Weighted clusters for the spin-1/2 Heisenberg model on a bond-depleted triangular lattice, J = (1, 0.4, 1)

Spins 1/2 sit on an infinite triangular lattice with 2/9 of its bonds removed. Its 2D cell has nine sites (A1, A2, B, C1 to C6), and C5(1,0) is C5 shifted by (1,0) cells. Each cell's 21 bonds form three symmetry classes:
class 1, J₁ = 1: C1–C4, C2–C3, C5–C6 (making dimers)
class 2, J₂ = 0.4: A1–C1, A1–C2, A1–C3, A1–C4, A1–C5(1,0), A1–C6(1,0), A2–C1(0,−1), A2–C2, A2–C3, A2–C4(0,−1), A2–C5, A2–C6 (making a connected net)
class 3, J₃ = 1: B–C1, B–C2, B–C3(−1,1), B–C4(−1,0), B–C5, B–C6(0,1) (making six-arm stars)
H = Σ J Sᵢ·Sⱼ counts each bond once, with ħ = 1. Bound the ground-state energy per site, e.

Bounds are rounded outwards (lower ones down, upper ones up). Unless stated otherwise, gaps and percentages come from the printed numbers.

Let c₁, c₂, c₃ be the means of ⟨S·S⟩ over each class. Then e = (1/3)c₁ + (8/15)c₂ + (2/3)c₃. Adding angular momenta shows c₁ + c₃ ≥ −1 on a two-arm star (C1, B, C4), 6c₃ ≥ −2 on a six-arm star (B, C1, C2, C5, C4(−1,0), C6(0,1), C3(−1,1)) and c₁ + 2c₂ ≥ −3/4 on a triangle (A1, C1, C4). Multiplying by 1/15, 0.1 and 4/15 and summing gives e ≥ −0.4667.

Any state bounds e from above. These repeat a unit along the given cell vectors, perhaps with commuting or disjoint gates on top, so that interval arithmetic can evaluate them on the infinite lattice.
optimized unit | repeated by | e ≤
27 unentangled spins | (1,1) (1,−2) | −0.2642
27 spins with 63 commuting gates exp(−iθSᶻSᶻ), one a bond, in local axes | (1,1) (1,−2) | −0.3590
one 14-site and one 13-site cluster | (1,1) (1,−2) | −0.3467
one 14-site and one 13-site cluster joined by six 4-site and one 3-site gate | (1,1) (1,−2) | −0.3736

For Anderson's cluster bound, spread one cell's total couplings, 3 for c₁, 4.8 for c₂ and 6 for c₃, over the matching terms in a cluster, to make an operator W. Averaged over its symmetry copies, ⟨W⟩ = 9e in the ground state, so e ≥ λ/9 for its lowest eigenvalue λ. The weights can be tuned, and other terms added with weights that cancel over equivalent places, since neither changes that average. These are six of 49 clusters tried with tuned weights, each the best trade-off of bound and simplicity in its size range, except V, picked as a weaker contrast:
I, a square with two of its ten neighbours: A1, C1, B, C2, C3, C4
II, a square with four of its ten neighbours: A1, C1, B, C2, C3, C4, C5, C6(0,1)
III, a square with six of its ten neighbours and one further site: A1, C1, B, C2, C4(−1,0), C3(−1,1), A2(−1,1), C3, C4, C5, C6(0,1)
IV, C1 with its four neighbours and eight further sites: C1, B, C4, B(1,0), C4(−1,0), A1, A2(0,1), C2, C6(0,1), C3, C5(0,1), C5, C3(−1,1)
V, A1 with its six neighbours and six further sites: A1, C1, C2, C3, C4, C5(1,0), C6(1,0), A2, A2(1,0), A2(0,1), B, B(1,0), B(1,−1)
VI, B with its six neighbours and eight further sites: B, C1, C2, C6(0,1), C4(−1,0), C5, C3(−1,1), C1(−1,0), A1(−1,0), A2(−1,1), A1, A2(0,1), C4, A2, A1(−1,1)

The table has certified lower bounds on e, with the number of free weights in brackets. The gap is from a row's best bound to the best trial state's energy, relative to that energy's magnitude, 0.3736.
cluster | sites | bonds by class | equal weights | tuned weights | added pair terms | added four-site terms | gap | seconds
I | 6 | 2+4+2 | −0.5462 | −0.5112 (1) | none free | none free | 37% | <0.1
II | 8 | 2+4+4 | −0.4642 | −0.4554 (2) | −0.4541 (4) | −0.4520 (10) | 21% | 0.2
III | 11 | 2+6+6 | −0.5157 | −0.4313 (4) | −0.4217 (15) | not run | 13% | 0.4
IV | 13 | 3+8+7 | −0.4654 | −0.4219 (8) | −0.4057 (25) | not run | 8.6% | 3
V | 13 | 3+12+6 | −0.4709 | −0.4708 (1) | −0.4703 (2) | −0.4700 (10) | 26% | 2
VI | 15 | 2+16+6 | −0.5299 | −0.4290 (4) | −0.4164 (15) | not run | 11% | 13
On IV, tuned weights close 47% of the gap from −0.4654 and added pair terms 18%. The 11 sites of III beat the 13 of V by 0.0483.

Number the sites of IV from 1 to 13. Each row's terms share its weight evenly.
for | terms | equal weight | mean in a ground state of that W | tuned weight
c₁ | 1–3 | 1 | −0.001 | 1.9
c₁ | 8–10, 9–11 | 2 | −0.685 | 1.1
c₂ | 1–6, 1–7 | 1.2 | −0.455 | 1.6
c₂ | 3–6, 3–7 | 1.2 | −0.125 | 1.5
c₂ | 6–8, 7–9 | 1.2 | −0.160 | 0.9
c₂ | 6–10, 7–11 | 1.2 | 0.131 | 0.8
c₃ | 1–2 | 6/7 | −0.255 | 1.5
c₃ | 2–5 | 6/7 | −0.374 | 0.7
c₃ | 2–8, 2–9 | 12/7 | −0.184 | 2
c₃ | 2–12, 2–13 | 12/7 | −0.374 | 1.4
c₃ | 3–4 | 6/7 | −0.686 | 0.4
Equal weights let c₃ be −0.686 on 3–4 but −0.184 on the equivalent 2–8. Tuning gives these two terms the weights 0.40 and 1.0, and both means become −0.310 in a mixture of the tuned W's lowest states. For total Sᶻ = 1/2, 3/2, 5/2, 7/2, 9/2, W's lowest levels are −3.7977, −3.7977, −3.7242, −3.1364, −2.4541, and no other sector goes below the least of them. With these rounded weights, interval Cholesky factorization proves W ≥ −3.7978, so e ≥ −0.4220. The table's −0.4219 comes from a separate certificate, with the weights tuned to seven decimals.

That optimum still tells apart operators that the lattice makes equivalent. Added terms equalize the sets (a), (b) and (c) in turn, each the best of up to four tried, using six of the 17 further free weights.
set | added terms | mean just before its turn | weight
(a) | S·S on 4–8, 4–9 | 0.169 | 0.248
(a) | S·S on 4–10, 4–11 | −0.198 | −0.248
(b) | S·S on 1–8, 1–9 | 0.136 | −0.658
(b) | S·S on 5–12, 5–13 | 0.250 | 0.427
(b) | S·S on 8–12, 9–13 | 0.206 | 0.231
(c) | S·S on 1–12, 1–13 | 0.170 | −0.463
(c) | S·S on 5–8, 5–9 | 0.220 | 0.172
(c) | S·S on 8–9 | 0.191 | 0.045
(c) | S·S on 12–13 | 0.248 | 0.246
The eleven earlier weights are now 2.458, 0.542, 1.861, 1.951, 0.499, 0.489, 1.389, 0.8, 1.591, 1.439, 0.781. With this rounding, W ≥ −3.6835, so e ≥ −0.4093, a gain of 0.0127. With unrounded weights, the three steps bring 40.4%, 43.3% and 16.3% of the gain. The table's −0.4057 comes from a separate certificate, with all 25 free weights tuned to seven decimals.

The best lower bound is the table's entry for IV with added pair terms, whose certificate isn't printed. So −0.4057 ≤ e ≤ −0.3736, which is 0.1094 to 0.1415 below the unentangled state's −0.2642. Diagonalizing 18 sites with periods (1,0) (1,−2) gives an uncertified −0.3843.
uncertified mean | optimum of cluster IV | best trial state | difference × coefficient in e
c₁ | −0.4542 | −0.4582 | −0.0013
c₂ | −0.1119 | −0.0819 | 0.0160
c₃ | −0.2918 | −0.2659 | 0.0173
The last column adds up to 0.0320, which differs from cluster IV's gap of 0.0321 owing to rounding.

Retuning cluster IV, without added terms, at other values of J₃ gives these bounds, beside its uncertified means:
J₃ | e ≥ | c₁ | c₂ | c₃
0.25 | −0.2745 | −0.60 | −0.06 | −0.25
0.5 | −0.3207 | −0.53 | −0.09 | −0.29
0.75 | −0.3706 | −0.49 | −0.10 | −0.30
1.25 | −0.4739 | −0.45 | −0.11 | −0.31
1.5 | −0.5265 | −0.43 | −0.12 | −0.32
2 | −0.6329 | −0.41 | −0.13 | −0.32
Used as a trial state at another J₃, the original ground state has energy e + ((2/3)c₃)(J₃ − 1), which can't be below that row's bound. Since e ≤ −0.3736, J₃ = 2 gives c₃ ≥ (−0.6329 + 0.3736)/(2/3) ≥ −0.389 and J₃ = 0.25 gives c₃ ≤ (−0.2745 + 0.3736)/(−0.5) ≤ −0.198.